The saturation field of the Hubbard model on the maple-leaf lattice

Spin-½ electrons move on an infinite two-dimensional lattice with sites A, B, C, D, E and F in each cell. Each cell's bonds, with the far end's cell offset in brackets, are of three types:
  α: A–B, A–F, B–C, C–D, D–E, E–F
  β: A–D(1,0), B–E(0,1), F–C(1,−1)
  γ: A–E(1,0), B–D(1,0), B–F(0,1), C–E(0,1), A–C(1,−1), F–D(1,−1)
Each site has five bonds.

  H = −Σ_bonds t T_ij + Σ_sites U d_i,

with T_ij = Σ_σ (c†_iσ c_jσ + h.c.), n_i = n_i↑ + n_i↓ and d_i = n_i↑ n_i↓. Here t = 1 and U = 8. There is n = 1 electron per site. A field adds −ω times the total Sᶻ. What is the least ω = ω_c at which the state with all spins up is a ground state?

Bounds are rounded outwards (lower ones down, upper ones up), and Lanczos's values of Δ up. Percentages come from the printed bounds.

A lower bound on ω_c. The polarized state cannot hop, and is an eigenstate of H with energy 0 per site. If one flipped spin changes H by Δ, a dilute gas of them wins for ω < −Δ. Apply 2 S⁻_A − S⁻_B + 2 S⁻_C − 2 S⁻_D + S⁻_E − 2 S⁻_F, summed over the cells R with phase exp(ik·R) at k = (0, π). Lanczos's recursion from this state has the diagonal elements 0, 8, 11664/1463, ≈7.9093, ≈7.7798 and squared couplings 136/9, 2926/153, ≈13.148, ≈16.220. Numbers marked ≈ are rounded from exact fractions, which the later steps use. Two vectors give Δ = 4 − √(16 + 136/9) ≤ −1.5777, and further ones −1.8981, −1.9549 and −1.9686.
A larger basis has every configuration, up to translation, that H reaches in a few steps from a flip within one site. With 90 of them, the lowest Δ is about −1.549 at k = (0, 0), −1.827 at (0, π/2), −1.931 at (0, π), −1.869 at (π/3, −π/3), −1.973 at (2π/3, −2π/3), −1.885 at (2π/3, 2π/3) and −1.949 at (π, π/2). At k = (2π/3, −2π/3) the proved bounds are:
steps | configurations | ω_c is at least
1 | 36 | 1.7378
2 | 90 | 1.9727
3 | 180 | 2.0112
4 | 294 | 2.0181
6 | 612 | 2.0194
7 | 810 | 2.0195
The flip can also fall apart. A hole at k = (2π/3, −2π/3) changes H by at most −2.7320, and a distant down electron at k = (0, 0) by at most 3.0000, which together prove nothing.

An upper bound. Spread the terms of one cell of H − ωSᶻ − μ Σ n_i over equivalent places in a cluster operator h, or in several (I, II, …). The whole is then a positive sum of symmetric copies of these, so if all spins up is lowest in each, it is an exact ground state. The table has the least ω for which this was proved, with each type of term's total shared equally and with the shares optimized. In equal sharing, each of several clusters counts once for every symmetric copy that it has per cell. All sites are equivalent. Sites are named by position, so B10 is site B of cell (1,0).
row | sites | bonds | equal weights | optimized | excess over 2.0195 | seconds
(a) | A00 D10; A01 C10; A00 B00 | 1β; 1γ; 1α | 6.771 | 6.771 | 235% | <0.1
(b) | A00 B00 D10 | 1α 1β 1γ | 4.810 | 4.019 | 99% | <0.1
(c) | A00 B00 F01 D10 | 1α 1β 3γ | 5.842 | 3.472 | 72% | 0.2
(d) | A00 B00 E01 F01 D10 | 2α 2β 3γ | 3.852 | 3.183 | 58% | 0.3
(e) | A00 B00 E01 F01 C10 D10 | 3α 3β 3γ | 3.948 | 2.948 | 46% | 0.4
(f) | A00 B00 C00 E01 F01 D10 | 3α 2β 4γ | 3.949 | 2.844 | 41% | 0.6
(g) | A00 B00 C00 E01 F01 C10 D10 | 4α 3β 4γ | 3.942 | 2.705 | 34% | 2

Row (a), with sites numbered from 1 as listed, has bonds β 12 in I, γ 12 in II and α 12 in III. At ω = 6.78 and μ = 1.617, take
  h on I = −3 T_12 + 9.6(d_1 + d_2)/2 − 1.94(n_1 + n_2)/2 − 8.136(Sᶻ_1 + Sᶻ_2)/2.
  h on II = −6 T_12 + 19.2(d_1 + d_2)/2 − 3.881(n_1 + n_2)/2 − 16.272(Sᶻ_1 + Sᶻ_2)/2.
  h on III = −6 T_12 + 19.2(d_1 + d_2)/2 − 3.881(n_1 + n_2)/2 − 16.272(Sᶻ_1 + Sᶻ_2)/2.
All spins up has −6.008, −12.017 and −12.017. With Sᶻ lower by ½, 1, 3/2, … the lowest levels exceed that by about 0.004, 0.006, 4.07, 8.14 on I; 0.009, 0.01, 8.14, 16.27 on II; 0.009, 0.01, 8.14, 16.27 on III. So ω_c ≤ 6.78. The table's 6.771 has a separate certificate, not shown, with less rounded coefficients.

Row (b) has bonds α 12, β 13, γ 23. At ω = 4.02 and μ = 3.62, take
  h = −6 T_12 − 3 T_13 − 6 T_23 + 7.159 d_1 + 33.677 d_2 + 7.164 d_3 − 2.108 n_1 − 17.501 n_2 − 2.111 n_3 − 6.328 Sᶻ_1 − 11.464 Sᶻ_2 − 6.328 Sᶻ_3.
All spins up has −33.78. The levels exceed that by about 1.66, 0.003, 0.55, 5.60, 18.52, 24.12. So ω_c ≤ 4.02. The table's 4.019 has a separate certificate.

Row (d) has bonds α 12 34, β 15 23, γ 24 25 45. At ω = 3.19 and μ = 3.234, take
  h = −3.132 T_12 − 2.868 T_34 − 1.019 T_15 − 1.981 T_23 − 3.152 T_24 − 1.978 T_25 − 0.87 T_45 + 4.85 d_1 + 22.013 d_2 + 5.098 d_3 + 13.222 d_4 + 2.817 d_5 − 2.17 n_1 − 9.209 n_2 − 1.758 n_3 − 5.737 n_4 − 0.53 n_5 − 3.09 Sᶻ_1 − 6.061 Sᶻ_2 − 3.348 Sᶻ_3 − 4.724 Sᶻ_4 − 1.917 Sᶻ_5.
All spins up has −28.974. The levels exceed that by about 0.87, 0.008, 0.33, 0.96, 1.35, 2.92, 6.48, 9.03, 16.86, 19.14. So ω_c ≤ 3.19. The table's 3.183 has a separate certificate.

Row (e) has bonds α 12 34 56, β 16 23 45, γ 24 26 46. At ω = 2.95 and μ = 3.15, take
  h = −6(T_12 + T_34 + T_56)/3 − 3(T_16 + T_23 + T_45)/3 − 6(T_24 + T_26 + T_46)/3 + 7.045(d_1 + d_3 + d_5)/3 + 40.955(d_2 + d_4 + d_6)/3 − 2.285(n_1 + n_3 + n_5)/3 − 16.615(n_2 + n_4 + n_6)/3 − 6.001(Sᶻ_1 + Sᶻ_3 + Sᶻ_5)/3 − 11.699(Sᶻ_2 + Sᶻ_4 + Sᶻ_6)/3.
All spins up has −27.75. The levels exceed that by about 0.86, 0.003, 0.30, 0.67, 1.06, 1.35, 3.89, 5.72, 8.44, 10.83, 15.97, 17.70. So ω_c ≤ 2.95. The table's 2.948 has a separate certificate.

Row (g) is best, and equal weights reach only 3.852. Result: 2.0195 ≤ ω_c ≤ 2.705. So no larger complex can lie more than 0.6855 per flip below the best of the trial states. The upper bound comes from row (g), by a separate certificate that is not shown.